Closing an energy window from both sides: 10 electrons in 8 orbitals of the molecule CON(C)C with its C1–O–N angle at 115°

The molecule C₃H₉NO (SMILES CON(C)C, with its heavy atoms numbered from the left), with its C1–O–N angle set to 115°. Bond lengths in Å: C1–O 1.41; O–N 1.44; C1–H7 1.09. We keep 10 electrons in 8 localized RHF/6-31G* orbitals, and freeze the other 32. Filled in the mean field: 1 = σ(C1–O), 2 = σ(O–N), 3 = σ(C1–H7), 4 = sp(N), 5 = p(O). Empty: 6 = σ*(O–N), 7 = σ*(C1–O), 8 = σ*(C1–H7).

H = Σ h_pq E_pq + ½ Σ (pq|rs)(E_pq E_rs − δ_qr E_ps), where E_pq = a_p†a_q + b_p†b_q, and a and b annihilate up and down electrons. Our bounds are for this finite model, defined by these rounded integrals, with h_pq = h_qp, (pq|rs) = (qp|rs) = (rs|pq) and all others zero. Repulsion integrals under 15 were replaced by their mean field. All energies are in millihartree.
h11 = −5466, h22 = −5228, h33 = −3575, h44 = −3757, h55 = −4870, h66 = −4261, h77 = −3986, h88 = −2718, h12 = −267, h13 = −102, h14 = −50, h16 = −113, h17 = 592, h18 = −44, h23 = 86, h24 = −175, h26 = −483, h27 = 75, h28 = 11, h34 = 10, h36 = 53, h37 = −163, h38 = −382, h46 = 205, h48 = −23, h67 = 17, h68 = 32, h78 = −79
(11|11) = 844, (11|22) = 534, (11|33) = 391, (11|44) = 296, (11|55) = 651, (11|66) = 493, (11|77) = 695, (11|88) = 397, (22|22) = 766, (22|33) = 243, (22|44) = 479, (22|55) = 600, (22|66) = 699, (22|77) = 452, (22|88) = 248, (33|33) = 701, (33|44) = 179, (33|55) = 288, (33|66) = 232, (33|77) = 441, (33|88) = 638, (44|44) = 745, (44|55) = 310, (44|66) = 545, (44|77) = 264, (44|88) = 187, (55|55) = 768, (55|66) = 552, (55|77) = 546, (55|88) = 287, (66|66) = 712, (66|77) = 422, (66|88) = 235, (77|77) = 658, (77|88) = 447, (88|88) = 634
(12|12) = 33, (15|15) = 64, (16|16) = 25, (17|17) = 174, (24|24) = 23, (25|25) = 39, (26|26) = 201, (27|27) = 19, (37|37) = 24, (38|38) = 156, (46|46) = 40, (56|56) = 25, (57|57) = 25, (67|67) = 17, (78|78) = 25
(11|12) = 17, (11|17) = −111, (11|23) = −20, (11|24) = 15, (11|26) = 154, (11|27) = −22, (11|37) = 36, (11|38) = 87, (11|46) = −31, (11|78) = 19, (22|12) = 50, (22|16) = 38, (22|17) = −131, (22|24) = 21, (22|26) = 50, (22|28) = 26, (22|36) = −21, (22|37) = 19, (22|38) = 37, (22|46) = −40, (33|12) = −20, (33|17) = 76, (33|18) = 22, (33|26) = 42, (33|27) = −25, (33|28) = −18, (33|36) = 29, (33|78) = 17, (44|12) = 23, (44|16) = 19, (44|17) = −30, (44|24) = 23, (44|26) = −140, (44|36) = −20, (44|38) = 27, (44|48) = 23, (55|12) = 25, (55|17) = −172, (55|26) = 174, (55|37) = 27, (55|38) = 41, (55|46) = −31, (55|67) = 22, (55|78) = 17, (66|12) = 33, (66|16) = 28, (66|17) = −124, (66|27) = 16, (66|28) = 24, (66|36) = −24, (66|37) = 17, (66|38) = 32, (66|46) = −26, (77|17) = −29, (77|23) = −16, (77|26) = 124, (77|27) = −19, (77|37) = 23, (77|38) = 106, (77|46) = −24, (88|12) = −16, (88|17) = 80, (88|18) = 16, (88|26) = 40, (88|27) = −25, (88|28) = −17, (88|36) = 26
(12|16) = 27, (12|17) = −21, (12|67) = −17, (15|25) = 22, (15|57) = −32, (16|67) = −17, (17|26) = −69, (17|27) = −16, (17|38) = 34, (18|78) = 15, (24|46) = −27, (25|56) = 28, (27|67) = 15, (37|78) = 21

We want a narrow window on the energy E of the lowest singlet. Is the lower bound or the trial state more at fault? The variational 2-RDM (two-electron reduced density matrix) lower bound, or bootstrap, is a semidefinite program. Its unknowns are the one- and two-body moments (expectation values), and it minimizes ⟨H⟩ under conditions that the true state meets. The moments that it finds, the minimizer, need not be those of any state. They can be taken real, and averaged over spin rotations and the changes of orbitals' signs that leave H unchanged. We start with the sum rules ⟨N⟩ = 10, ⟨E_pq N⟩ = 10⟨E_pq⟩ and ⟨S²⟩ = 0, and with ⟨O†O⟩ ≥ 0 for every O that removes two electrons (the P condition), adds two (Q) or moves one (G). At each step we try further conditions, going on to larger ones, up to a limit, if none gains much. We shortlist them by their results, and from that list keep the cheapest that gains at least half as much as the best. We then try some larger trial states, and take the smallest that would gain more than that condition did. As if full CI were out of reach, we allow at most 999 coefficients.

For orbital 1, say, n1 = E11, m1 = 2 − n1, S1 is its spin, and z1, s1 and d1 project on zero, single and double occupation. A configuration lists the number of electrons in each orbital. The upper bound comes from a cheap configuration-interaction (CI) trial state, here CI in the configurations 22222000, 20222200, 22022002, 02222020, 11222110, 12122011, 22202200 and 22220200, at −26460.232. Its main configurations, with their weights rounded down, are 22222000 97.2%, 20222200 1.1%, 22022002 0.73%, 02222020 0.54%, 11222110 0.24%, 22202200 0.06%. We start from the minimizer's likeliest configuration, and add others, now and later, in order of their gains in perturbation theory. Numbers are computed in floating point unless they are called proved. Proved bounds are rounded outwards. Unproved energies and gains can be off by 1 in their last digit, as we round them so that they add up. Working uses the printed numbers, an expectation value given without working uses the unrounded moments, and a 0 may be a small number rounded.

Step 1. P, Q and G give −26466.495, which leaves a gap of 6.263. We show a few of the moments, rounded, in units of 10⁻⁴. We mostly pick ones that differ a lot from the trial state's, or that a test below depends on.
moment | meaning | trial state | minimizer
m1m3 | holes in σ(C1–O) times holes in σ(C1–H7) | 6 | 103
m3n6 | holes in σ(C1–H7) times electrons in σ*(O–N) | 0 | 289
m3n7 | holes in σ(C1–H7) times electrons in σ*(C1–O) | 6 | 99
m3n8 | holes in σ(C1–H7) times electrons in σ*(C1–H7) | 299 | 343
n6n8 | electrons in σ*(O–N) times electrons in σ*(C1–H7) | 0 | 268
E62² | a pair from σ(O–N) to σ*(O–N) | −2079 | −2223
E71² | a pair from σ(C1–O) to σ*(C1–O) | −1460 | −1603
Against the trial state, the minimizer changes the terms of H that move no electrons by +12.45. Among the others, it saves most on moving a pair from σ(O–N) to σ*(O–N) (−2.89), then a pair from σ(C1–O) to σ*(C1–O) (−2.50), then a pair from σ(C1–H7) to σ*(C1–H7) (−1.62).
With K = n6 + n7 + n8 electrons excited, ⟨K(K − 1)⟩/⟨K⟩ would be 1 for double excitations alone. It is 1.00 in the trial state and 2.29 in the minimizer, whose excitations come in larger bunches.

Erdahl's T1 condition is ⟨O†O + OO†⟩ ≥ 0 for any sum O of products of three annihilators. The three-body terms cancel. T2 is like T1, but for products of a creator followed by two annihilators. The negative eigenvalues of the whole T1 matrix, over spin orbitals, add up to −1059 in those units, with most weight on products of the orbitals 366 (10%), 178 (8%), 236 (7%) and 378 (6%). Those of T2 add up to −6029, led by 2†36 (5%), 6†28 (4%), 6†26 (2%) and 3†18 (2%).

To find the numbered tests, we scan thousands of simple inequalities at the minimizer, and pick a few that it breaks, favouring short ones with a large estimated gain.

(1) An odd number of electrons in σ(C1–H7), σ*(C1–O) and σ*(C1–H7) leaves a net spin. With Y = m3 − n7 − n8 + 1 and T = S3 − S7 + S8, Y + 2Tz is odd, so its square is at least 1, and averaging over rotations gives 3Y² + 4T² ≥ 3.
⟨Y²⟩ = ⟨1 + 3 m3 − n7 − n8 + 2 z3 + 2 d7 + 2 d8 − 2 m3n7 − 2 m3n8 + 2 n7n8⟩ = 10000 + 3(178) − 194 − 176 + 2(87) + 2(81) + 2(83) − 2(99) − 2(343) + 2(70) = 9922
⟨T²⟩ = ⟨¾ s3 + ¾ s7 + ¾ s8 − 2 S3·S7 + 2 S3·S8 − 2 S7·S8⟩ = ¾(5) + ¾(32) + ¾(10) − 2(−2) + 2(−4) − 2(3) = 25.25
⟨3Y² + 4T² − 3⟩ = 3(9922) + 4(25.25) − 30000 = −133, which is impossible. The trial state gives 0.

(2) This tests the amplitude for moving a pair from σ(C1–O) to σ(C1–H7) with the T2 operators u = E13a8, v = E31a8 and w = E78a8, writing (u,v) for ⟨u†v + vu†⟩.
(u,u) = ⟨m3 − ½ m1m3 + ½ m1n8 − ½ m3n8 − 2 S1·S3⟩ = 178 − ½(103) + ½(78) − ½(343) − 2(1) = −8, which is already impossible
(v,v) = ⟨m1 − ½ m1m3 − ½ m1n8 + ½ m3n8 − 2 S1·S3⟩ = 180 − ½(103) − ½(78) + ½(343) − 2(1) = 259
(w,w) = ⟨½ n7 + d8 − ½ n7n8⟩ = ½(194) + 83 − ½(70) = 145
(u,v) = ⟨E31²⟩ = 33
(u,w) = ⟨½ E13E87⟩ = ½(−44) = −22
(v,w) = ⟨½ E31E87⟩ = ½(−1) = −0.5
For O = 8u − v + w, (O,O) = 64(−8) + 259 + 145 − 16(33) + 16(−22) − 2(−0.5) = −987, which is impossible. The trial state gives 305.

Braces limit O to some orbitals. Three sets in braces give the orbitals for each of O's three factors. Doublet or quartet limits O to that spin. We can ask that a few orbitals have a positive reduced density matrix, with only the electron numbers and spins that the other orbitals can complete. Its higher moments are new unknowns, shared with any other condition on those orbitals.
A condition's cost is its number of Lagrange multipliers: one for an equation or inequality, and r(r + 1)/2 for each spin block with r rows, which makes 6304 for P, Q and G. Its least eigenvalue is that of its matrix at the current minimizer, in the moments' units, with a row for each distinct product of operators. Its gain is the rise in the bound when we add it and solve again. A density matrix has a row for each allowed state. Higher moments are chosen to make the least eigenvalue as large as possible, even where kept conditions share them.
To search for good orbitals for a type of condition, we estimate the gains of many choices, solve with up to three of the most promising, and list the best. Other candidates may just take the orbitals of a numbered test. In all we solve with 10 conditions, and list 7.
condition | cost | least eigenvalue | gain
(2) with any coefficients | 6 | −14 | 0.024
density matrix of {3,7,8} | 105 | −0.86 | 0.304
T1 on {1,3,7,8} | 220 | −13 | 0.323
doublet T2 on {1,2,3,7}†{8}{1,3,7,8} | 406 | −10 | 0.218
doublet T1 on {7,8}{1,2,3,7}{2,3,7,8} | 465 | −16 | 0.332
density matrix of {1,3,7,8} | 902 | −0.62 | 0.519
quartet T2 on {1,2,3,6,7} | 1275 | −46 | 0.530
We keep the density matrix of {3,7,8}, and the gap falls to 5.959.

We can also lower the upper bound. The trial state has 10 coefficients, one for each spin-adapted configuration, and we try some with more.
trial state | coefficients | fall in energy
the same CI with 11222020 and 00222220 added | 12 | 1.075
the same CI with 11222020, 00222220, 21212200 and 20022202 added | 14 | 1.804
CISD (up to two electrons moved from 22222000) | 136 | 2.629
CI with at most two singly occupied orbitals | 476 | −3.207
We move to the same CI with 11222020 and 00222220 added, at −26461.307, and the gap falls to 4.884.

Step 2.
moment | meaning | trial state | minimizer
m2m3 | holes in σ(O–N) times holes in σ(C1–H7) | 0 | 221
m2n7 | holes in σ(O–N) times electrons in σ*(C1–O) | 35 | 93
m3n6 | holes in σ(C1–H7) times electrons in σ*(O–N) | 0 | 276
n6n8 | electrons in σ*(O–N) times electrons in σ*(C1–H7) | 0 | 250
E62² | a pair from σ(O–N) to σ*(O–N) | −2110 | −2222
⟨K(K − 1)⟩/⟨K⟩ is 2.09, against 1.01 in the trial state.

The negative eigenvalues of T1 add up to −789, led by 366 (12%), 178 (8%), 368 (6%) and 236 (6%). Those of T2 add up to −4653, led by 2†36 (6%), 6†28 (4%), 6†26 (3%) and 6†17 (3%).

(3) An odd number of electrons in σ(C1–O), σ(O–N), p(O) and σ*(C1–O) leaves a net spin. With Y = m1 + m2 + m5 − n7 − 1 and T = S1 + S2 − S5 + S7, Y + 2Tz is odd, so 3Y² + 4T² ≥ 3.
⟨Y²⟩ = ⟨1 − m1 − m2 − m5 + 3 n7 + 2 z1 + 2 z2 + 2 z5 + 2 d7 + 2 m1m2 + 2 m1m5 − 2 m1n7 + 2 m2m5 − 2 m2n7 − 2 m5n7⟩ = 10000 − 178 − 294 − 13 + 3(191) + 2(69) + 2(130) + 2(7) + 2(77) + 2(54) + 2(4) − 2(317) + 2(3) − 2(93) − 2(18) = 9920
⟨T²⟩ = ⟨¾ s1 + ¾ s2 + ¾ s5 + ¾ s7 + 2 S1·S2 − 2 S1·S5 + 2 S1·S7 − 2 S2·S5 + 2 S2·S7 − 2 S5·S7⟩ = ¾(40) + ¾(33) + ¾(0) + ¾(36) + 2(−9) − 2(0) + 2(−25) − 2(0) + 2(7) − 2(0) = 27.75
⟨3Y² + 4T² − 3⟩ = 3(9920) + 4(27.75) − 30000 = −129, which is impossible. The trial state gives 0.

(4) This tests the spins and occupations of σ(O–N), σ(C1–H7) and σ*(C1–H7) with the T2 operators u = E28a3 and v = E23a8.
(u,u) = ⟨m3 − ½ m2m3 + ½ m2n8 − ½ m3n8 − 2 S2·S8⟩ = 179 − ½(221) + ½(193) − ½(339) − 2(3) = −10.5, which is already impossible
(v,v) = ⟨m3 − ½ m2m3 + ½ m2n8 − ½ m3n8 − 2 S2·S3⟩ = 179 − ½(221) + ½(193) − ½(339) − 2(−4) = 3.5
(u,v) = ⟨−½ m3 + ¼ m2m3 − ¼ m2n8 + ¼ m3n8 + S2·S3 + S2·S8 − S3·S8⟩ = −½(179) + ¼(221) − ¼(193) + ¼(339) + (−4) + 3 − (−6) = 7.25
For O = 5u − v, (O,O) = 25(−10.5) + 3.5 − 10(7.25) = −331.5, which is impossible. The trial state gives 50.

T2′ extends T2 by letting each of its two squares add its own single annihilators, on any of the same orbitals, to O.
We solve with 12 conditions, and list 8.
condition | cost | least eigenvalue | gain
(4) for every choice of orbitals | 336 | – | 0.007
T2 on {2,3,8} | 423 | −36 | 0.070
doublet T2 on {1,2,4,6,7}†{1,6}{2,6} | 630 | −12 | 0.090
T1 on {1,2,4,6,7} | 875 | −15 | 0.215
density matrix of {1,2,5,7} | 902 | −0.25 | 0.318
quartet T2 on {1,2,3,6,7} | 1275 | −35 | 0.492
doublet T1 on {1,3,7}{1,2,6,7,8}{2,3,6,7,8} | 1953 | −30 | 0.452
T2′ on {1,2,3,4,6,7}†{1,2}{6,7} | 2130 | −19 | 0.362
We keep the density matrix of {1,2,5,7}, and the gap falls to 4.566.

trial state | coefficients | fall in energy
the same CI with 21212200 and 20022202 added | 14 | 0.729
CI with a fixed number of electrons in each group of orbitals (2 in {1,7}, 2 in {2,6}, 2 in {3,8}, 2 in {4}, 2 in {5}) | 37 | −1.058
CISD (up to two electrons moved from 22222000) | 136 | 1.554
CISDTQ (up to four electrons moved from 22222000) | 901 | 2.896
We move to the same CI with 21212200 and 20022202 added, at −26462.036, and the gap falls to 3.837.

Step 3.
moment | meaning | trial state | minimizer
m1n8 | holes in σ(C1–O) times electrons in σ*(C1–H7) | 6 | 42
m3n6 | holes in σ(C1–H7) times electrons in σ*(O–N) | 4 | 263
n6n8 | electrons in σ*(O–N) times electrons in σ*(C1–H7) | 4 | 260
E64² | a pair from sp(N) to σ*(O–N) | −558 | −727
E83² | a pair from σ(C1–H7) to σ*(C1–H7) | −1725 | −1802
Against the trial state, the minimizer changes the terms of H that move no electrons by +8.10. Among the others, it saves most on moving a pair from σ(C1–H7) to σ*(C1–H7) (−1.20), then two electrons from σ(C1–O) and σ(O–N) to σ*(O–N) and σ*(C1–O) (−1.14), then a pair from σ(C1–O) to σ*(C1–O) (−1.12).
⟨K(K − 1)⟩/⟨K⟩ is 2.01, against 1.03 in the trial state.

The negative eigenvalues of T1 add up to −610, led by 366 (13%), 178 (10%), 228 (6%) and 236 (6%). Those of T2 add up to −3927, led by 2†36 (6%), 6†28 (6%), 6†26 (3%) and 8†38 (2%).

(5) This tests the amplitude for moving a pair from σ(O–N) to σ*(O–N) with the T2 operators u = E86a6, v = E82a2 and w = E84a4.
(u,u) = ⟨½ n8 + d6 − ½ n6n8⟩ = 108
(v,v) = ⟨1 − m2 − ½ n8 + z2 + ½ m2n8⟩ = 9850
(w,w) = ⟨1 − m4 − ½ n8 + z4 + ½ m4n8⟩ = 9907
(u,v) = ⟨½ E62²⟩ = −1112
(u,w) = ⟨½ E64²⟩ = −363
(v,w) = ⟨½ E42²⟩ = 41
For O = 19u + 2v + w, (O,O) = 361(108) + 4(9850) + 9907 + 76(−1112) + 38(−363) + 4(41) = −9847, which is impossible. The trial state gives 31882.

(6) An odd number of electrons in σ(C1–O), σ*(C1–O) and σ*(C1–H7) leaves a net spin. With Y = m1 − n7 − n8 + 1 and T = S1 + S7 + S8, Y + 2Tz is odd, so 3Y² + 4T² ≥ 3.
⟨Y²⟩ = ⟨1 + 3 m1 − n7 − n8 + 2 z1 + 2 d7 + 2 d8 − 2 m1n7 − 2 m1n8 + 2 n7n8⟩ = 10000 + 3(177) − 191 − 177 + 2(66) + 2(77) + 2(83) − 2(310) − 2(42) + 2(26) = 9963
⟨T²⟩ = ⟨¾ s1 + ¾ s7 + ¾ s8 + 2 S1·S7 + 2 S1·S8 + 2 S7·S8⟩ = ¾(44) + ¾(38) + ¾(10) + 2(−27) + 2(0) + 2(0) = 15
⟨3Y² + 4T² − 3⟩ = 3(9963) + 4(15) − 30000 = −51, which is impossible. The trial state gives 0.4.

We solve with 11 conditions, and list 7.
condition | cost | least eigenvalue | gain
(6) alone | 1 | – | 0.003
T2 on {8}†{2,4,6}{2,4,6} | 51 | −34 | 0.013
doublet T2 on {1,3,6,7,8}†{3,8}{3,6,8} | 820 | −40 | 0.098
quartet T2 on {1,2,3,6,7} | 1275 | −30 | 0.296
T2 on {2,4,6,8} | 2380 | −50 | 0.052
doublet T1 on {1,7,8}{2,3,7}{1,2,3,4,6,8} | 2485 | −15 | 0.334
T1 on {1,3,4,6,7,8} | 2695 | −12 | 0.338
We keep quartet T2 on {1,2,3,6,7}, and the gap falls to 3.541.

trial state | coefficients | fall in energy
the same CI with 22220020, 22022020, 02022022 and 11222200 added | 18 | 0.889
CISD (up to two electrons moved from 22222000) | 136 | 0.825
CISDT (up to three electrons moved from 22222000) | 466 | 0.964
CISDTQ (up to four electrons moved from 22222000) | 901 | 2.167
We move to the same CI with 22220020, 22022020, 02022022 and 11222200 added, at −26462.925, and the gap falls to 2.652.

Step 4.
moment | meaning | trial state | minimizer
m3n6 | holes in σ(C1–H7) times electrons in σ*(O–N) | 4 | 195
m3n8 | holes in σ(C1–H7) times electrons in σ*(C1–H7) | 315 | 337
m4n8 | holes in sp(N) times electrons in σ*(C1–H7) | 0 | 43
n6n8 | electrons in σ*(O–N) times electrons in σ*(C1–H7) | 4 | 200
E71E62 | electrons from σ(C1–O) to σ*(C1–O) and from σ(O–N) to σ*(O–N) | 980 | 1059
⟨K(K − 1)⟩/⟨K⟩ is 1.76, against 1.03 in the trial state.

The negative eigenvalues of T1 add up to −340, led by 348 (8%), 478 (8%), 378 (7%) and 138 (7%). Those of T2 add up to −2074, led by 6†26 (4%), 2†26 (3%), 8†38 (3%) and 6†28 (2%).

(7) An odd number of electrons in σ(C1–H7), sp(N) and σ*(C1–H7) leaves a net spin. With Y = m3 + m4 − n8 − 1 and T = S3 + S4 + S8, Y + 2Tz is odd, so 3Y² + 4T² ≥ 3.
⟨Y²⟩ = ⟨1 − m3 − m4 + 3 n8 + 2 z3 + 2 z4 + 2 d8 + 2 m3m4 − 2 m3n8 − 2 m4n8⟩ = 10000 − 178 − 36 + 3(175) + 2(84) + 2(13) + 2(82) + 2(32) − 2(337) − 2(43) = 9973
⟨T²⟩ = ⟨¾ s3 + ¾ s4 + ¾ s8 + 2 S3·S4 + 2 S3·S8 + 2 S4·S8⟩ = ¾(10) + ¾(10) + ¾(11) + 2(0) + 2(−6) + 2(0) = 11.25
⟨3Y² + 4T² − 3⟩ = 3(9973) + 4(11.25) − 30000 = −36, which is impossible. The trial state gives 0.

We solve with 10 conditions, and list 6.
condition | cost | least eigenvalue | gain
(7) alone | 1 | – | 0.019
T1 on {3,4,6,7,8} | 875 | −5.1 | 0.116
T2′ on {1,3,6}†{3,8}{6,7,8} | 1066 | −12 | 0.099
T1 on {1,3,4,6,7,8} | 2695 | −8.2 | 0.235
doublet T1 on {1,3,4,8}{3,6,7,8}{2,3,6,7,8} | 3081 | −11 | 0.183
doublet T2 on {2,4,6,8}†{2,4,6}{2,4,6,7,8} | 3570 | −27 | 0.050
We keep T1 on {1,3,4,6,7,8}, and the gap falls to 2.417.

trial state | coefficients | fall in energy
CI with no singly occupied orbital (DOCI) | 56 | −8.176
multireference CISD (up to two electrons moved from 22222000 or 20222200) | 228 | 0.774
multireference CISD (up to two electrons moved from 22222000, 20222200 or 22022002) | 317 | 1.130
CISDTQ (up to four electrons moved from 22222000) | 901 | 1.278
We move to multireference CISD (up to two electrons moved from 22222000 or 20222200), at −26463.699, and the gap falls to 1.643.

Step 5.
moment | meaning | trial state | minimizer
m2m3 | holes in σ(O–N) times holes in σ(C1–H7) | 5 | 160
m3n6 | holes in σ(C1–H7) times electrons in σ*(O–N) | 5 | 186
n6n8 | electrons in σ*(O–N) times electrons in σ*(C1–H7) | 4 | 187
E83² | a pair from σ(C1–H7) to σ*(C1–H7) | −1731 | −1789
E71E62 | electrons from σ(C1–O) to σ*(C1–O) and from σ(O–N) to σ*(O–N) | 992 | 1057
Against the trial state, the minimizer changes the terms of H that move no electrons by +4.10. Among the others, it saves most on moving a pair from σ(C1–H7) to σ*(C1–H7) (−0.91), then two electrons from σ(C1–O) and σ(O–N) to σ*(O–N) and σ*(C1–O) (−0.89), then a pair from σ(C1–O) to σ*(C1–O) (−0.75).
⟨K(K − 1)⟩/⟨K⟩ is 1.72, against 1.02 in the trial state.

The negative eigenvalues of T1 add up to −198, led by 378 (9%), 366 (7%), 478 (6%) and 178 (5%). Those of T2 add up to −1457, led by 6†26 (5%), 2†26 (4%), 8†38 (4%) and 3†38 (3%).

We solve with 7 conditions, and list 5.
condition | cost | least eigenvalue | gain
T1 on {1,2,4,5,6,7} | 2695 | −3.4 | 0.099
doublet T2 on {1,2,3,6,8}†{3,8}{1,2,6,8} | 2850 | −22 | 0.078
doublet T1 on {1,3,4,8}{3,6,7,8}{2,3,6,7,8} | 3081 | −6.7 | 0.056
T2′ on {2,6,7,8}†{6,8}{2,3,4,7} | 3454 | −6.8 | 0.041
quartet T2 on {1,2,3,4,6,7} | 4095 | −7.0 | 0.161
We keep T1 on {1,2,4,5,6,7}, and the gap falls to 1.544.

trial state | coefficients | fall in energy
the same CI with 02022022, 11022112 and 12202210 added | 232 | 0.327
the same CI with 02022022, 11022112, 12202210, 01222120, 22002202, 02202220, 01212220 and 01122121 added | 238 | 0.409
multireference CISD (up to two electrons moved from 22222000, 20222200 or 22022002) | 317 | 0.356
CISDTQ (up to four electrons moved from 22222000) | 901 | 0.504
We move to the same CI with 02022022, 11022112 and 12202210 added, at −26464.026, and the gap falls to 1.217.

We stop here, at our limit of five steps.

These five additions cost 7672. Leaving out each addition in turn would lose 0.031, 0.069, 0.111, 0.233 and 0.099. For comparison, with the last trial state, P, Q and G would leave 1.025 with all of T1 at a cost of 15792, or 0.226 with all of T2′ at a cost of 164856.

For the conditions that we kept, the Lagrange multipliers write H as a constant plus terms with nonnegative expectation values (a sum-of-squares certificate, too long to print). Rounding them and the trial state, checking in exact arithmetic and rounding the result outwards proves −26465.244 ≤ E ≤ −26464.026.
Evaluating the certificate in the trial state shows where the remaining gap is, rounded so as to add up: 0.052 in P, 0.148 in Q, 0.660 in G, 0.035 in the density matrix of {3,7,8}, 0.047 in the density matrix of {1,2,5,7}, 0.107 in quartet T2 on {1,2,3,6,7}, 0.085 in T1 on {1,3,4,6,7,8} and 0.083 in T1 on {1,2,4,5,6,7}. Full CI, which is affordable here, gives −26464.211, so 0.185 of the gap is the trial state's own error.